Is the ground state in a magnetic field rotationally symmetric?

(a) A particle in the plane has H = −∇² − BL + B²r²/4 + v, with L its angular momentum, B = 2 and v = 4r + 16/r². Let E(m) be its lowest energy with L = m. Without a field the ground state has m = 0. Prove or refute that it still has.
(b) As in (a), with B = 3.

Bounds are rounded outwards (lower ones down, upper ones up). Differences and percentages come from the rounded numbers as printed.

(a) For ψ = rᵐe^(imθ)f(r) with m ≥ 0, f is a radial function in 2m + 2 dimensions with V = v + B²r²/4 − mB, and E(−m) = E(m) + 2mB.

For m = 4, V = r² + 4r − 8 + 16/r². Take f = φ = r⁸ e^(−6r), so that f′/φ = 8/r − 6. Averaging over the normalized φ², ⟨rⁿ⁺¹⟩/⟨rⁿ⟩ = (n + 26)/12, so ⟨1/r²⟩ = 6/25, ⟨1/r⟩ = 12/25, ⟨r⟩ = 13/6 and ⟨r²⟩ = 39/8. Then
  kinetic = ⟨36 − 96/r + 64/r²⟩ = 36 − 1152/25 + 384/25 = 132/25
  potential = ⟨r² + 4r − 8 + 16/r²⟩ = 39/8 + 26/3 − 8 + 96/25 = 5629/600
and E(4) ≤ 132/25 + 5629/600 = 8797/600 < 14.67.

For m = 0, V = r² + 4r + 16/r². For real W(r), integrating ‖ψ′ + Wψ‖² by parts gives H = A†A + U, with A = d/dr + W and U = V + div W − W², where div W = W′ + W/r (it is enough to treat ψ that vanish near r = 0). As A†A ≥ 0, E(0) ≥ inf U, and a number lies under U if the difference can be written with no negative term. With W = ar, U = (1 − a²)r² + 4r + 2a + 16/r², and inf U is largest near a = 0.360. For W = r/2,
  div W = 1 and W² = r²/4
  U = 3r²/4 + 4r + 1 + 16/r²
  r²(U − 91/6) = 3r⁴/4 + 4r³ − 85r²/6 + 16 = (r − 5/3)²(3r²/4 + 13r/2 + 65/12) + 103/108 ≥ 0
so E(0) ≥ 91/6 > 15.16.

So the claim is false. Uncertified, the levels for m = 0 to 5 are 17.936, 16.292, 15.294, 14.791, 14.627 and 14.684. The proved E(0) − E(4) ≥ 15.16 − 14.67 = 0.49 is 15% of the numerical difference.

(b) For m = 5, V = 9r²/4 + 4r − 15 + 16/r². Take f = φ = r⁸ e^(−7r), so that f′/φ = 8/r − 7. Averaging over the normalized φ², ⟨rⁿ⁺¹⟩/⟨rⁿ⟩ = (n + 28)/14, so ⟨1/r²⟩ = 98/351, ⟨1/r⟩ = 14/27, ⟨r⟩ = 2 and ⟨r²⟩ = 29/7. Then
  kinetic = ⟨49 − 112/r + 64/r²⟩ = 49 − 1568/27 + 6272/351 = 343/39
  potential = ⟨9r²/4 + 4r − 15 + 16/r²⟩ = 261/28 + 8 − 15 + 1568/351 = 66719/9828
and E(5) ≤ 343/39 + 66719/9828 = 153155/9828 < 15.59.

For m = 0, V = 9r²/4 + 4r + 16/r². With W = ar, U = (9/4 − a²)r² + 4r + 2a + 16/r², and inf U is largest near a = 0.460. For W = r,
  div W = 2 and W² = r²
  U = 5r²/4 + 4r + 2 + 16/r²
  r²(U − 89/5) = 5r⁴/4 + 4r³ − 79r²/5 + 16 = (r − 8/5)²(5r²/4 + 8r + 29/5) + (4/5)(r − 6/5)² ≥ 0
so E(0) ≥ 89/5 = 17.8.

So the claim is false. Uncertified, the levels for m = 0 to 5 are 21.742, 19.202, 17.500, 16.448, 15.850 and 15.553. The proved E(0) − E(5) ≥ 17.8 − 15.59 = 2.21 is 36% of the numerical difference.